A spin-4 Bose gas with collision energies 4, 0, 9, 2, 4: bounds for all particle numbers

N bosons of spin f = 4 share one spatial mode, so each has 9 states. With n_F the number of pairs of total spin F = 0, 2, 4, 6, 8,
H = 4 n₀ + 9 n₄ + 2 n₆ + 4 n₈.
Bound the ground-state energy E_N for every N, and the energy per pair e = lim 2E_N/N².

Bounds are rounded outwards (lower ones down, upper ones up), and the certificate's constant and x_F terms down. Gaps and percentages come from the printed numbers.

The energy per pair is linear in the fractions x_F of pairs with each F, and any condensate bounds it from above. In one Zeeman state the x_F are squared Clebsch–Gordan coefficients, and the energies are about 4 for |4⟩, 3.067 for |3⟩, 5.064 for |2⟩, 3.609 for |1⟩ and 3.828 for |0⟩. The lowest has x = (0, 0, 0, 7/15, 8/15). Among all superpositions of two Zeeman states, the following have the two lowest interior minima. The state √p |3⟩ + √(1 − p) |−2⟩ has (46/15) p² + (3621/715) (1 − p)² + (706/195) p(1 − p), which is at most 2.717 at p = 0.721. The state √p |3⟩ + √(1 − p) |−1⟩ has at most (46/15) p² + 3.6091 (1 − p)² + (620/143) p(1 − p), which is at most 2.722 at p = 0.616. Varying all 9 amplitudes gives e ≤ 2.674, with x ≈ (0, 0.138, 0.038, 0.481, 0.343).

For k = 1, …, 8, the rank-k multipole's square, N + 2 Σ R_k(F) n_F with the 6j symbol R_k(F) = 9{4 4 F; 4 4 k}, isn't negative. So G_k = Σ R_k(F) x_F ≥ −1/(N − 1), which tends to 0. Minimizing over the x_F under such conditions bounds e from below. Start from e ≥ 0 at x₂ = 1, and each time impose the violated one that gains most. Bounds come from the unrounded minima.
1. G₁ = (−20 x₀ − 17 x₂ − 10 x₄ + x₆ + 16 x₈)/20 is −0.85 there. Imposing G₁ ≥ 0 gives e ≥ 1.888, at x₂ = 1/18 and x₆ = 17/18. In its place, G₃ (which was −0.22) would give 1.840, G₆ (which was −0.51) would give 1.357 and G₄ (which was −0.15) would give 0.519.
2. G₃ = (−770 x₀ − 167 x₂ + 365 x₄ − 119 x₆ + 196 x₈)/770 is −0.158 there. Imposing G₃ ≥ 0 gives e ≥ 2.036, at x₂ = 14/33, x₆ = 2/15 and x₈ = 73/165. In its place, G₂ (which was −0.45) would give 1.967.
3. G₆ = (2860 x₀ − 1469 x₂ + 1030 x₄ + 601 x₆ + 16 x₈)/2860 is −0.187 there. Imposing G₆ ≥ 0 gives e ≥ 2.457, at x₂ ≈ 0.176, x₆ ≈ 0.419 and x₈ ≈ 0.405.
All 8 now hold. As Σ x_F = 1,
4 x₀ + 9 x₄ + 2 x₆ + 4 x₈ ≥ 2.4571 + 6.012 G₃ + 2.246 G₆ + 5.3089 x₀ + 2.8841 x₄,
so for every N, 2.4571 N(N − 1) − 8.258 N ≤ 2E_N ≤ 2.674 N(N − 1). This certificate is rounded.

Unrounded, the best condensate has G₁ ≈ 0.16, G₂ ≈ 0.00091, G₃ ≈ 0.00082, G₄ ≈ 0.18, G₅ ≈ 0.26, G₆ ≈ 0.046, G₇ ≈ 0.076, G₈ ≈ 0.077. With its energy rounded up to 2.674, the excess of 0.2169 over 2.4571 comes from the certificate's terms (multiplier times value in the unrounded state), led by 2.8841·0.0376 for x₄ (50%), 2.246·0.0457 for G₆ (47%) and 6.012·0.000822 for G₃ (2%). The other 1% is rounding.

Any q of the bosons have at least the q-particle ground energy, so that energy per pair also bounds e. It can be taken for the plain H, or after subtracting the best multiples of the G_k.
q | levels | e ≥, plain | e ≥, with G_k | gap | time
2 | 5 | 0.000 | 2.457 | 17% | <1 ms
3 | 13 | 1.489 | 2.457 | 17% | 60 ms
4 | 33 | 1.489 | 2.477 | 15% | 0.2 s
6 | 151 | 2.169 | 2.536 | 11% | 0.3 s
8 | 526 | 2.334 | 2.569 | 8.1% | 0.8 s
Gaps are shares of 179/45 − 2.674, the gain over the mean pair energy. So 2.569 ≤ e ≤ 2.674, with the lower bound from the row q = 8, whose own certificate isn't printed. With the energy capped at that upper bound, the linear program proves that the optimal condensate has x₀ ≤ 0.041 and a spin per boson, √(20 G₁), of 0.78 to 2.42.

At finite N, the bounds on E_N are:
N | ≥ (same certificate) | ≥ (linear program at this N) | ≤ (diagonalization) | ≤ (condensate)
6 | 12.0 | 21.6 | 32.6 | 40.2
8 | 35.7 | 44.6 | 65.4 | 74.9
9 | 51.2 | 59.4 | 85.9 | 96.3
12 | 112.6 | 115.8 | 162.7 | 176.5
16 | 228.7 | 228.8 | 302.2 | 320.9